Do 5dσ and 6hσ cross in LiHe⁴⁺?

An electron in ℝ³ has H = −½Δ − 3/r_A − 2/r_B in atomic units, with A and B fixed R apart. In ξ = (r_A+r_B)/R and η = (r_B−r_A)/R, the level 5dσ has axial angular momentum m = 0, 2 nodes in ξ and 2 nodes in η, and 6hσ has m = 0, no node in ξ and 5 nodes in η (the names are those of the united atom). Are their energies E(R) ever equal?

Bounds are rounded outwards (lower ones down, upper ones up). The column "apart by at least" and the percentage come from the printed bounds.

5dσ starts from charge 5's 5d as −1/2 − (4/175)R². 3sσ, 4pσ and 5dσ never cross, so at large R they end at −1/2 (n = 3 on A), −9/32 (n = 4 on A) and −2/9 (n = 3 on B), 5dσ with parabolic numbers n₁ = 2, n₂ = 0. There it is about −2/9 − 3/R + 27/(2R²).
6hσ starts from charge 5's 6h as −25/72 − 0.001079R². The levels 1sσ, 2pσ, … differ only in η nodes and never cross. At large R the first 5 go to A's n = 1 to 3 and B's n = 1 to 2, so 6hσ ends at −9/32 on A, with n = 4 and parabolic numbers n₁ = 0, n₂ = 3. There it is about −9/32 − 2/R − 12/R².
These series put 5dσ lower at small R and 6hσ lower at large R.

With E = −2p²/R², 2r_Ar_B(H−E) is the sum of X = −∂(ξ²−1)∂ + p²(ξ²−1) − 5Rξ on ξ > 1 and Y = −∂(1−η²)∂ + p²(1−η²) − Rη on |η| < 1. 5dσ pairs X's third eigenvalue α with Y's third β, and 6hσ the lowest with the sixth. As α + β grows with p and vanishes at the level, a level is above a trial energy exactly when its α + β > 0 there. On Laguerre and Legendre series, X and Y are diagonal plus a sum of squares. Dropping the squares beyond a cut gives exact floors under α and β, and zeroing the coefficients beyond it gives ceilings.
At R = 6 and p = 2.9, 5dσ has α ≤ −13 and β ≤ 11, so α + β ≤ −2; 6hσ has α ≥ −32 and β ≥ 34, so α + β ≥ 2. So 5dσ < −2(2.9/6)² < 6hσ.
At R = 10 and p = 5, 5dσ has α ≥ −12 and β ≥ 17, so α + β ≥ 5; 6hσ has α ≤ −45 and β ≤ 44, so α + β ≤ −1. So 6hσ < −2(5/10)² < 5dσ.
Hence they cross between 6 and 10. At 10, cuts at N Laguerre and L Legendre terms give:
N | L | 6hσ | 5dσ | apart by at least | time
4 | 7 | [−0.613, −0.498] | [−0.437, −0.433] | 0.061 | 10 ms
4 | 9 | [−0.553, −0.534] | [−0.436, −0.433] | 0.098 | 10 ms
5 | 11 | [−0.537, −0.536] | [−0.435, −0.434] | 0.101 | 10 ms

Bisecting [6, 10], with cuts that enclose each level to 1/30 of their difference before rounding:
R | 5dσ | 6hσ | lower | N, L (each the larger of the two levels')
8 | [−0.468, −0.467] | [−0.478, −0.477] | 6hσ | 5, 10
7 | [−0.486, −0.485] | [−0.439, −0.436] | 5dσ | 5, 9
7.5 | [−0.477, −0.476] | [−0.458, −0.457] | 5dσ | 5, 10
7.8 | [−0.47066, −0.47065] | [−0.46968, −0.46964] | 5dσ | 5, 11
7.9 | [−0.4690, −0.4688] | [−0.4738, −0.4737] | 6hσ | 5, 11
7.85 | [−0.4698, −0.4697] | [−0.4718, −0.4716] | 6hσ | 5, 11
7.82 | [−0.47030, −0.47029] | [−0.47047, −0.47046] | 6hσ | 5, 12
A crossing lies in [7.8, 7.82], a range of 0.26%. The product RE falls as R grows, by the virial theorem, so the energy there is between 7.82×(−0.4703)/7.8 ≥ −0.4716 and 7.8×(−0.47065)/7.82 ≤ −0.4694, using long cuts for 5dσ's floor at 7.82 and its ceiling at 7.8.

There, uncertified, 5dσ has kinetic energy 0.331, ⟨ξ⟩ = 1.69 and ⟨η⟩ = −0.27 in its eigenfunctions of X and Y, and 6hσ has 0.790, 1.31 and −0.06, so the slopes differ by 0.459/7.80 ≈ 0.059. Both have m = 0, yet the non-crossing rule fails, because α is a further conserved quantity: about −13.4 for 5dσ and −37.6 for 6hσ.

Since RE falls, on a stretch [x, y] the difference 5dσ − 6hσ is at least (y × 5dσ's floor at y − x × 6hσ's ceiling at x)/y:
on [14, 20], (14×0.529 − 20×0.346)/20 ≥ 0.0243;
on [11.5, 14], (11.5×0.54 − 14×0.39)/14 ≥ 0.0535;
on [10, 11.5], (10×0.53 − 11.5×0.42)/11.5 ≥ 0.0408.
That excludes a crossing from 10 to 20.